Consistent marginals for the spin-(½, 1) XX chain with a field along x

Each cell n ∈ ℤ has spins aₙ and bₙ of lengths ½ and 1 (ħ = 1), and

H = Σₙ [aˣₙbˣₙ + aʸₙbʸₙ + bˣₙaˣₙ₊₁ + bʸₙaʸₙ₊₁ − 1.5 (aˣₙ + bˣₙ)].

Bound the ground-state energy per cell, e, by requiring a cluster's density matrix to look translation invariant.

Gaps and percentages come from the printed, rounded numbers, unless stated otherwise.

On the consecutive sites a₁, b₁, a₂, b₂, a₃ (written a₁…a₃), sharing each term equally among its copies gives

K = (1/2) (aˣ₁bˣ₁ + aʸ₁bʸ₁ + aˣ₂bˣ₂ + aʸ₂bʸ₂ + bˣ₁aˣ₂ + bʸ₁aʸ₂ + bˣ₂aˣ₃ + bʸ₂aʸ₃) − (1/2) (aˣ₁ + aˣ₂ + aˣ₃) − (3/4) (bˣ₁ + bˣ₂),

whose translates add up to H. The lowest of the 72 levels of K is −1.93001. So e ≥ −1.9301 (bounds are verified and rounded outwards). Averaged over translations, the true state has the same reduced density matrix (marginal) on a₁b₁a₂ and a₂b₂a₃, and minimizing ⟨K⟩ under that condition raises the bound to −1.9095. To see what matters, each row below requires one more operator to have the same mean on all its copies in the cluster. Each was picked for its gain and simplicity, from up to 13 tried at that step.

operator | copies' means in the previous optimal density matrix | e ≥ | part of the full gain so far | lost if only this row is dropped (from unrounded values)
aˣₙ | 0.03, −0.33, 0.03 | −1.9137 | 80% | 39%
aˣₙbˣₙ | −0.372, −0.350 | −1.9114 | 91% | under 0.1%
bˣₙaˣₙ₊₁ + bʸₙaʸₙ₊₁ | −0.533, −0.565 | −1.9104 | 96% | 7%
aˣₙbˣₙ + aʸₙbʸₙ | −0.552, −0.534 | −1.9097 | 99% | 4%

The multipliers of these conditions add terms that cancel between translates. Rounded, they give the certificate

K′ = 0.4 (aˣ₁bˣ₁ + aʸ₁bʸ₁) + 0.6 (aˣ₂bˣ₂ + aʸ₂bʸ₂) + 0.6 (bˣ₁aˣ₂ + bʸ₁aʸ₂) + 0.4 (bˣ₂aˣ₃ + bʸ₂aʸ₃) − 0.35 aˣ₁ − 0.8 aˣ₂ − 0.35 aˣ₃ − 0.75 bˣ₁ − 0.75 bˣ₂.

The multiplier of aˣₙbˣₙ rounds to zero. The lowest of the 72 levels of K′ is −1.9099. So e ≥ −1.9099. The last row's −1.9097 uses the multipliers before rounding, and the full −1.9095 uses all the conditions, in separate certificates.

Matrix-product states of bond dimension χ give e ≤ −1.895 (χ = 2), −1.8984 (χ = 4) and −1.8985 (χ = 8 to 32). The best product state found has −1.8125, so the correlation energy is about 0.0860. The table's three lower bounds impose no condition, equal means for the terms of H, and equal marginals. The gap from the third to −1.8985 is given relative to the correlation energy.

best cluster tried of each length | states | no condition | terms of H | marginals | gap | time
a₁b₁a₂ | 12 | −1.933 | −1.933 | −1.933 | 40% | 0.3 s
a₁…b₂ | 36 | −2.206 | −1.922 | −1.921 | 26% | 0.03 s
a₁…a₃ | 72 | −1.9301 | −1.9097 | −1.9095 | 13% | 0.06 s
a₁…b₃ | 216 | −2.093 | −1.9072 | −1.9061 | 8.8% | 0.7 s

Hence −1.9061 ≤ e ≤ −1.8985. The lower bound comes from the marginals on a₁…b₃, by a separate certificate that is not printed. On a₁…b₃, operators outside H close 13% of the gap left at −1.9072.

uncertified mean | optimum on 5 spins | on 6 | trial state
aˣₙbˣₙ + aʸₙbʸₙ | −0.542 | −0.540 | −0.543
bˣₙaˣₙ₊₁ + bʸₙaʸₙ₊₁ | −0.542 | −0.540 | −0.543
aˣₙ | −0.333 | −0.337 | −0.358
bˣₙ | 0.883 | 0.888 | 0.900
aˣₙbˣₙ | −0.344 | −0.346 | −0.366

The optimum has entropy under 0.01 bits on a₁…a₃ but 0.74 on a₁b₁a₂, a drop that no translation-invariant state can have. On a₁…b₃ the drop is 0.73 bits.

With coefficient g on O = aˣₙ + bˣₙ, equal marginals within a₁…a₃ and freshly optimized trial states with χ ≤ 16 give:

g | e ≥ | e ≤ | product state | gap | ⟨O⟩ at the optimum | in the trial state
−0.375 | −1.345 | −1.331 | −1.187 | 9.7% | 0.468 | 0.486
−0.75 | −1.5254 | −1.5158 | −1.3750 | 6.8% | 0.493 | 0.497
−1.5 | −1.9095 | −1.8985 | −1.8125 | 13% | 0.550 | 0.542
−2.25 | −2.51657 | −2.51568 | −2.51562 | 15× | 1.200 | 1.134
−3 | −3.56625 | −3.56535 | −3.50000 | 1.4% | 1.461 | 1.463